Second-order bounds on the dipole moment μ_z of nitric acid

Nitric acid, HNO₃, has the SMILES O[N+](=O)[O-], whose order numbers its heavy atoms. It is held planar, with these (y, z) in Å: O1 (−0.85, −0.58), N2 (0.15, 0.42), O3 (1.30, 0.02), O4 (−0.28, 1.54), H on O1 (−0.32, −1.40). Ĥ is the Coulomb Hamiltonian of 8 electrons (24 more are frozen) in 7 orbitals: 2a″² 12a′² 13a′² 3a″² of Hartree–Fock (RHF) in cc-pVDZ, and the span of their 3 most occupied MP2 natural virtuals. Its rounded integrals define a finite-basis problem, not the continuum one. Energies are in Eh, with totals counted from E(RHF) = −279.466 Eh. The Fock levels are 2a″ −0.581 (81% on O1), 12a′ −0.542 (56% on O4), 13a′ −0.526 (63% on O3), 3a″ −0.492 (52% on O3), 4a″ 0.211 (46% on N2), 14a′ 0.649 and 15a′ 0.995. Percentages are uncertified weights of orbitals on atoms and, below, of vectors in excitations i → a of the RHF determinant (only the largest are listed).

ψ is the lowest of 254 ¹A′ states (in Cs), and A is the dipole moment μ_z, Σqz over all charges q, about the centre of nuclear charge (in D). Operators are projected on these states. Enclose ⟨A⟩ in ψ with a width quadratic in the error of the trial states φ: the normalized Møller–Plesset wavefunctions through a given order. A sharp floor under the second level may be used. Bounds are rounded outwards. Widths are taken from the printed bounds; other table entries, intermediate steps and diagnostics use unrounded values.

As exceptions, shares of the width and ratios quoted in the text come from the printed numbers. The bound s on the sine of φ's angle to ψ is rounded up.

The one-electron matrix of A has the rounded eigenvalues −5.25, −4.55, −2.2, 0.6, 1.27, 1.97, 3.45, and the frozen electrons add 1.18. Filling the unrounded ones from either end with 4 pairs gives A₋ = −21.6 ≤ A ≤ A₊ = 15.8. The second ¹A′ level (62% 3a″ → 4a″), rounded down, is β = 0.389. A verified Cholesky factorization of Ĥ − β plus a rank-one term proves that only ψ lies below it (this step needs the whole matrix, and is not timed below). Let E and a be the means in φ, r = (Ĥ − E)φ, σ = ‖r‖ and f = (A − a)φ. By Temple and Eckart, the sine of φ's angle to ψ is at most s = σ/√(σ² + (β − E)²).

For x ⊥ φ, subtracting [Ĥ, |x⟩⟨φ| − |φ⟩⟨x|] from A leaves ⟨A⟩ unchanged since ψ is an eigenstate (the hypervirial theorem). In φ, the mean becomes a′ = a − 2⟨r, x⟩ and the spread ρ = ‖f − Kx‖, where K is Ĥ − E projected off φ. Splitting ψ along and across φ then puts ⟨A⟩ between a′ ∓ 2sρ + s²(A∓ − a′ ∓ 2σ‖x‖), and solving Kx ≈ f removes the term linear in s.

Order 3 has E = −0.0733 and σ = 0.009161, so s = 0.009161/√(0.009161² + 0.4623²) ≈ 0.0199. It has a = −2.5385, ‖f‖ = 3.689 and ⟨r, f⟩ = −2.26×10⁻⁵. On f, K has mean 0.75778 and root mean square 0.81024, so the best multiple is x = (0.75778/0.81024²) f = 1.15 f, with ρ = 3.689×√(1 − (0.75778/0.81024)²) ≈ 1.31. With x minimizing ρ among m vectors f, Kf, …:
m | ms | ρ | ‖x‖ | a′ | 2sρ | lower | upper
0 | – | 3.69 | 0 | −2.5385 | 0.146 | −2.70 | −2.38
1 | 0.5 | 1.31 | 4.26 | −2.5384 | 0.0517 | −2.60 | −2.47
2 | 2 | 0.584 | 5.44 | −2.5374 | 0.0231 | −2.569 | −2.506
4 | 3 | 0.175 | 5.88 | −2.5375 | 0.00692 | −2.552 | −2.523
8 | 5 | 0.00571 | 5.95 | −2.5375 | 0.000226 | −2.546 | −2.530
16 | 6 | 5.08×10⁻⁵ | 5.95 | −2.5375 | 2.01×10⁻⁶ | −2.546 | −2.530

At m = 8 the bounds are −2.5375 − 0.000226 − 0.000393×(19.06 + 0.11) and −2.5375 + 0.000226 + 0.000393×(18.34 + 0.11). The two terms in ρ are then 2.8% of the width, against 91% at m = 0. The last x is 64% 3a″ → 4a″, 22% 2a″ → 4a″ and 6.7% 12a′ → 14a′, and its largest contributions to a′ − a are 0.0032 (3a″² → 4a″²), −0.0020 (3a″ → 4a″) and −0.00075 (2a″ 13a′ 3a″ → 4a″² 14a′).

Diagonalization gives −2.537475, from which these errors are counted. Each row uses the first m within 15% of its best width, and the last column divides its width by 0.0726, the distance from RHF's −2.6101 to the uncertified true −2.5375 (A₋ or A₊ marks a bound no better than that):
φ | dimension | σ | s | error of a | of the last a′ | width at m = 0 | m used | lower | upper | relative width
RHF | 1 | 0.353 | 0.673 | −0.073 | −0.029 | 30 | 2 | −15 | 10 | 340
order 1 | 49 | 0.101 | 0.217 | −0.047 | −0.0010 | 5.2 | 4 | −3.7 | −1.4 | 32
order 2 | 218 | 0.0271 | 0.0587 | −0.0086 | −0.00046 | 1.1 | 8 | −2.61 | −2.47 | 1.9
order 3 | 254 | 0.00916 | 0.0199 | −0.0010 | −7.0×10⁻⁵ | 0.32 | 8 | −2.546 | −2.530 | 0.22
order 4 | 254 | 0.00323 | 0.00699 | −0.0016 | −6.9×10⁻⁶ | 0.12 | 8 | −2.5385 | −2.5365 | 0.028
order 6 | 254 | 0.000388 | 0.000840 | −0.00055 | −3.5×10⁻⁸ | 0.014 | 16 | −2.537489 | −2.537461 | 0.00039

From order 1 to order 6, s falls 260-fold, the plain width 370-fold and the corrected one 82000-fold. The RHF value, −2.6101254, is first excluded by order 2, and order 6 proves that correlation in this space raises ⟨A⟩ by 0.072636 to 0.072665 D. ⟨A⟩ is negative, as order 1 is the first to prove. Of the uncertified shift, 0.0726, changes of occupation (chiefly 12a′ −0.015, 13a′ −0.017, 3a″ −0.058, 4a″ +0.064 and 14a′ +0.022) supply 0.0468. The other 0.0258 is off-diagonal, A_pq times the density matrix, with its largest terms from 12a′–14a′ (2×1.39×0.0137 ≈ 0.038), 3a″–4a″ (2×2.32×(−0.00754) ≈ −0.035) and 2a″–4a″ (2×1.25×0.00968 ≈ 0.024).

Changing N2–O4 from 1.20 Å (moving its two sides rigidly), with new orbitals, order 6 gives:
N2–O4 | RHF | range | s | m | ρ | a′ | lower | upper
1.00 Å | −1.161 | [−16.2, 10.2] | 0.0012 | 16 | 3.8×10⁻⁵ | −1.266976 | −1.266997 | −1.266959
1.40 Å | −3.617 | [−26.3, 16.6] | 0.0028 | 16 | 9.2×10⁻⁵ | −3.16894 | −3.16912 | −3.16879
1.60 Å | −3.805 | [−30.8, 19.2] | 0.018 | 8 | 0.032 | −3.705 | −3.716 | −3.696
1.90 Å | −3.012 | [−27.7, 33.8] | 0.0053 | 16 | 0.00010 | −3.0218 | −3.0225 | −3.0207

So ⟨A⟩ is lower at 1.60 Å than at any other value shown.